A stack of two layers of electrons and holes

Fermions with the Coulomb interaction fill parallel planes, each with density 1/(πr_s²) and a neutralizing background in that plane, with no tunnelling. In Hartree units, we bound the ground-state energy per particle, ε, for d = 4, 8 and 20.

Layer | Height z | Charge | r_s | Flavours | Mass
1 | 0 | −1 | 8 | 2 | 0.5
2 | d | 1 | 10 | 2 | 0.5

Bounds on ε are rounded outwards (lower ones down, upper ones up). Gaps and the trial's gain come from the printed numbers.

A layer with ν flavours has kinetic energy at least t = 1/(ν m r_s²), and its Fermi sea has the exchange energy −8/(3π√ν r_s). From above, each layer is independently a sea, a polarized sea or a crystal (a polarized determinant of Gaussians on a triangular lattice). Let x be its share of the particles.

Layer | Share x | t | Exchange | Best state | Kinetic | Potential
1 | 25/41 | 0.01562 | −0.0750 | crystal | 0.03936 | −0.11459
2 | 16/41 | 0.01000 | −0.0600 | crystal | 0.02519 | −0.09167
So Σxt = 0.01343 and ε ≤ −0.0718.

From below (Onsager, Lieb–Narnhofer), smear each charge of layer i, and its background, over a ball of radius Rᵢ, and let zᵢⱼ be the layers' distances. By Newton's theorem that can only lower repulsion, and leaves attraction alone if Rᵢ + Rⱼ ≤ zᵢⱼ. The smeared energy is positive, once the self-energies 3x/(5R) are added. A sheet's potential is −2πn|z|, so unsmearing the backgrounds costs xᵢ⟨|zᵢⱼ + h − h′| − zᵢⱼ⟩/r_s,j² for each ordered pair of layers, h and h′ being heights in their balls. Within a layer that's 18xR/(35r_s²). For hollow shells 3/5 and 18/35 become 1/2 and 2/3.

d = 4 | 1 | 2
R | 2.2 | 1.8
R/r_s | 0.28 | 0.18
self-energy | 0.16630 | 0.13008
own background | 0.01078 | 0.00361
Opposite charges about touch for 1–2 (2.2 + 1.8 ≤ 4). No two layers' balls overlap. So ε ≥ 0.01343 − 0.29638 − 0.01439, which certifies −0.2974.

d = 8 | 1 | 2
R | 4.3 | 3.7
R/r_s | 0.54 | 0.37
self-energy | 0.08508 | 0.06328
own background | 0.02107 | 0.00743
Opposite charges about touch for 1–2 (4.3 + 3.7 ≤ 8). No two layers' balls overlap. So ε ≥ 0.01343 − 0.14836 − 0.02850, which certifies −0.1635.

d = 20 | 1 | 2
R | 8.6 | 10.8
R/r_s | 1.1 | 1.1
self-energy | 0.04254 | 0.02168
own background | 0.04214 | 0.02168
Opposite charges about touch for 1–2 (8.6 + 10.8 ≤ 20). No two layers' balls overlap. So ε ≥ 0.01343 − 0.06422 − 0.06382, which certifies −0.1147.

ε ≥ | d = 4 | d = 8 | d = 20
equal shells | −0.2545 (R = 2) | −0.1474 (R = 4) | −0.1204 (R = 7.5)
unequal shells | −0.2523 | −0.1471 | −0.1197
unequal balls | −0.2974 | −0.1635 | −0.1147
best gap/0.0852, the trial's gain over Σxt | 212% | 88% | 50%